A two-dimensional acceptor with heavy–light hole mixing

In effective atomic units H = ½p² + 0.3[(p_x² − p_y²)σ_x + 2p_xp_yσ_y] − ½σ_z − 1/r, with Pauli matrices σ for the two hole subbands. Enclose E, the lowest level with F_z = L_z + σ_z = 1, in the 2D continuum.

Bounds are rounded outwards (lower ones down, upper ones up), and each ε up to which W ≥ 0 is proved is rounded down. Gaps and percentages come from the printed numbers.

The bands' inverse masses are 0.4 and 1.6. At p = 0 the states σ_z = 1, −1 have energies −0.5 and 0.5, so the lowest edge is E₀ = −0.5. The kinetic energy is ½p·Gp for a 4×4 matrix G, whose symmetric choice has eigenvalues −0.2, 1 (×2) and 2.2. The momenta commute, so 0.6iε_abσ_z can be added to G_ab for free, which makes them 0.4 (×3) and 2.8.

The kinetic energy is at least 0.2p², and the sector's lowest Coulomb level has n = 1/2, so E ≥ −1/(2·0.4·0.5²) − 0.5 ≥ −5.500. From above, the trial function e^(−λr) with n, m, spin = 1/2, 0, ↑ has ⟨H⟩ = 0.5λ² − 2λ − 0.5, and λ = 2 gives E ≤ −2.5.

To prove E ≥ ε, show that H − ε has no negative eigenvalue. For a share t of the kinetic energy, write H − ε = [t(p² + λ²)/2 − 1/r] + W. The bracket is diagonal in the Sturmians, which are Coulomb functions with the common exponent λ and ⟨1/r⟩ = 1. Its entries are tλn − 1, with n = radial nodes + |m| + ½, so only the first few are negative. W is a sum of squares ‖Xψ‖². Projecting each Xψ on a few Sturmians can only lower it, and leaves a finite matrix (Bazley–Fox).

Take t = 0.39, λ = 4 and ε = −3.621, so that W = ½p·(G − 0.39)p + diag(0.001, 1.001). Drop the last term, which is positive. Let c₁ to c₁₀ be ψ's coefficients on (n, m, spin) = (1/2, 0, ↑), (3/2, 0, ↑), (5/2, 0, ↑), (5/2, 2, ↓), (7/2, 0, ↑), (7/2, 2, ↓), (9/2, 0, ↑), (9/2, 2, ↓), (11/2, 0, ↑), (11/2, 2, ↓). The bracket is nonnegative on all others, and on these it gives
  −0.22c₁² + 1.34c₂² + 2.9c₃² + 2.9c₄² + 4.46c₅² + 4.46c₆² + 6.02c₇² + 6.02c₈² + 7.58c₉² + 7.58c₁₀².
Projected on n ≤ 9/2, the term in p·(G − t)p adds
  0.5693(c₁ + (6/7)c₂ − (5/14)c₃ − 2.151c₄ − (1/2)c₅ − (15√30/61)c₆ − (9/14)c₇ − 0.9998c₈ − (5/14)c₉ − 0.5091c₁₀)²
  + 1.046(c₂ + (3/4)c₃ + (15√6/122)c₄ − (7/12)c₅ − 1.571c₆ − (3/4)c₇ − 1.166c₈ − (5/12)c₉ − 0.5939c₁₀)²
  + 1.373(c₃ + (10√6/61)c₄ + (5/9)c₅ + 0.2993c₆ − c₇ − (30√10/61)c₈ − (5/9)c₉ − 0.7919c₁₀)²
  + 0.09829(c₄ + 0.4228c₆ − 0.06333c₈ − 0.03225c₁₀)²
  + 1.356(c₅ + (6√30/61)c₆ − c₉ − (6√210/61)c₁₀)²
  + 0.1125(c₆ + 0.4609c₈ − 0.07626c₁₀)²
  + 0.1108(c₈ + (√21/7)c₁₀)²
  + 0.05934(c₁₀)².
The sum has the diagonal 0.349, 2.80, 4.93, 5.95, 6.74, 8.72, 8.22, 11.5, 9.61, 11.8. Eliminating c₁₀ down to c₁ gives the pivots 11.8, 8.90, 10.6, 7.10, 8.23, 5.68, 5.70, 3.78, 1.95, 0.027. With no negative pivots, E ≥ −3.621.

Now every square is projected on n ≤ N + 1. The upper bound is Rayleigh–Ritz's on n ≤ N, with its own λ, and both are checked in interval arithmetic.
N | functions | λ | t | lower | upper | gap/binding | seconds, given λ
1/2 | 1 | 4 | 0.39 | −3.71 | −2.50 | 0.43 | 0.02
3/2 | 2 | 4 | 0.38 | −3.55 | −2.50 | 0.38 | 0.02
5/2 | 4 | 3.5 | 0.39 | −3.45 | −3.17 | 0.10 | 0.02
9/2 | 8 | 3.5 | 0.39 | −3.359 | −3.258 | 0.036 | 0.02
13/2 | 12 | 3.5 | 0.39 | −3.329 | −3.277 | 0.019 | 0.02
19/2 | 18 | 3.5 | 0.39 | −3.311 | −3.2838 | 0.0098 | 0.02
27/2 | 26 | 3.5 | 0.39 | −3.301 | −3.2865 | 0.0052 | 0.02
39/2 | 38 | 3.5 | 0.39 | −3.2942 | −3.28750 | 0.0024 | 0.03
55/2 | 54 | 3.5 | 0.39 | −3.2913 | −3.28776 | 0.0013 | 0.03
79/2 | 78 | 3.5 | 0.39 | −3.2896 | −3.28785 | 6.3e-4 | 0.04
111/2 | 110 | 3.5 | 0.39 | −3.28877 | −3.28787 | 3.2e-4 | 0.06
159/2 | 158 | 3.5 | 0.39 | −3.28833 | −3.28788 | 1.6e-4 | 0.1
The binding energy obeys 2.78788 ≤ E₀ − E ≤ 2.78833, and relative gaps use its lower end. The earlier lower bounds fall short of the best upper one by 79% (heaviest mass) and 12% (the worked projection).

At N = 159/2 and λ = 3.5, a small t leaves more Sturmians with tλn < 1, and a large t makes W ≥ 0 fail sooner:
t | 1/(tλ) | W ≥ 0 is proved up to ε = | lower
0.04 | 7.14 | −0.745 | −3.301
0.1 | 2.86 | −1.113 | −3.2920
0.2 | 1.43 | −1.725 | −3.2896
0.39 | 0.733 | −2.889 | −3.28833

The best Ritz function's moments (uncertified), with the first trial's in brackets, are ⟨1/r⟩ ≈ 5.75 (4.00), ⟨r⟩ ≈ 0.371 (0.500), ⟨p²⟩ ≈ 10.7 (4.00) and ⟨σ_z⟩ ≈ 0.831 (1.00). The weights of abs(m) = 0 and 2 are 0.9153 and 0.0847.

Other levels, bounded the same way:
sector | level | lower | upper | level − E ≥ | ≤
F_z = 0 | 1 | −0.7988 | −0.7987 | 2.4890 | 2.4897
F_z = 2 | 1 | −0.7627 | −0.7626 | 2.5251 | 2.5258
F_z = −1 | 1 | −2.5107 | −2.5100 | 0.7771 | 0.7784

Varying the coefficient of −σ_z:
coefficient of −σ_z | E₀ | binding at least | at most
0 | 0 | 2.8839 | 2.8844
0.25 | −0.25 | 2.8328 | 2.8334
0.5 | −0.5 | 2.7878 | 2.7884
1 | −1 | 2.7121 | 2.7127
2 | −2 | 2.6002 | 2.6008